Five s and d bosons between the U(5) and O(6) limits: the lowest L = 2 level

In the interacting boson model of a nucleus, five bosons occupy one s and five d states. With n_d the number of d bosons, d̃_m = (−1)^m d_(−m) and T_k = [d† × d̃] coupled to rank k,
H = 40 n_d − Q·Q − 2 T₃·T₃, Q = d†s + s†d̃,
in units of the quadrupole strength. Bound E, the lowest energy with angular momentum L = 2.

After allowing for any numerical error, bounds are rounded outwards (lower ones down, upper ones up), and gaps come from the printed numbers. In the pair matrices, diagonal elements are rounded down, and the others away from zero.

Q is a generator of O(6), and Q·Q = σ(σ + 4) − τ(τ + 3) in the labels of O(6) and O(5). Also T₃·T₃ = τ(τ + 3)/2 − L(L + 1)/10. So at L = 2, H = f − σ(σ + 4), with f = 40 n_d + 1.2, and E is at least the sum of the parts' minima. This L allows τ = 1, 2, 4, 5 with n_d = τ, τ + 2, …, and f is least at n_d = 1, τ = 1. With σ ≤ 5, E ≥ 41.2 − 45 ≥ −3.80. The two parts both conserve τ, and together are tridiagonal in n_d, since σ(σ + 4) = 5·9 − P†P with P = d̃·d̃ − s². At τ = 1 the diagonal is (8.2, 92.2, 192.2) and the off-diagonal −(√168, √72), with no eigenvalue below 6.23. Next, τ = 2 has none below 41.04, τ = 4 none below 116.20 and τ = 5 none below 156.20. So E ≥ 6.23, which is sharp up to rounding, as these matrices are all of H.

H is also a sum over 10 pairs, once one-body terms are shared among 4 partners. On the pair states (s², d²) of spin 0, (sd, d²) of spin 2 and d² of spin 4, the pair Hamiltonian, rounded so that its lowest eigenvalues can only fall, is [−2.5, −4.4722; −4.4722, 23.7], [5.8, 0; 0, 14.9] and 17.7, with lowest eigenvalues ≥ −3.2424, 5.8 and 17.7. So E ≥ 10·(−3.2424) ≥ −32.43. Fixing ⟨L·L⟩ = 6 gives −18.33.

Squares of one-body operators can't be negative, so they can be subtracted from H first, as can any multiple of L·L − 6, which vanishes in this sector. The best choice, rounded, is O₁†·O₁ + 1.69 (L·L − 6), with O₁ = −0.2 d†s + 1.9 s†d̃. The pair matrices become [−1.586, −2.7728; −2.7728, 38.119], [−0.3235, 0; 0, 19.179] and −1.681, with lowest eigenvalues ≥ −1.7788, −0.3235 and −1.681. So E ≥ 10·(−1.7788) ≥ −17.79. Unrounded, the bound is −17.72. Reoptimized, it falls to −18.33 without the squares of rank 2, while any other one kind can be left out to these digits.

The lowest L = 2 states of the three symmetry limits, and diagonalization (25 states), give upper bounds. The relaxations' moments are uncertified.
source | bound on E | ⟨n_d⟩ | ⟨n_d²⟩ | ⟨Q·Q⟩ | ⟨T₃·T₃⟩
U(5) vibrator | ≤ 8.21 | 1.00 | 1.00 | 29.00 | 1.40
O(6) γ-soft rotor | ≤ 36.21 | 2.00 | 5.20 | 41.00 | 1.40
SU(3) rotor | ≤ 82.19 | 3.07 | 10.69 | 34.16 | 3.30
diagonalization | ≤ 6.24 | 1.05 | 1.18 | 32.76 | 1.40
with squares (40 ms) | ≥ −17.72 | 0.31 | 1.54 | 29.14 | 0.44
pairs and L·L (20 ms) | ≥ −18.33 | 0.36 | 1.81 | 32.07 | 0.36
So 6.23 ≤ E ≤ 6.24, with the lower bound from the tridiagonal matrices. Relative to the quadrupole energy 32.76, the gaps are 31% for the separate Casimirs, 75% for pairs with ⟨L·L⟩ fixed and 73% with squares. Those last two fix only the mean of L·L, and mixing 3/55 of the true L = 10 level into the L = 0 one meets that at the energy (3/55)·177.00 + (52/55)·(−27.57) ≈ −16.41, which no positivity condition could exclude.

Two lower bounds and the upper bound, for even L up to 8:
L | tridiagonal | with squares | E ≤
0 | −27.58 | −27.59 | −27.57
2 | 6.23 | −17.72 | 6.24
4 | 43.84 | 7.97 | 43.85
6 | 84.96 | 49.28 | 84.97
8 | 129.40 | 105.63 | 129.41
E(2) − E(0) lies between 33.80 and 33.82, and the ratio [E(4) − E(0)]/[E(2) − E(0)] between 2.11 and 2.12, which excludes a harmonic vibrator's 2 and a rigid rotor's 10/3.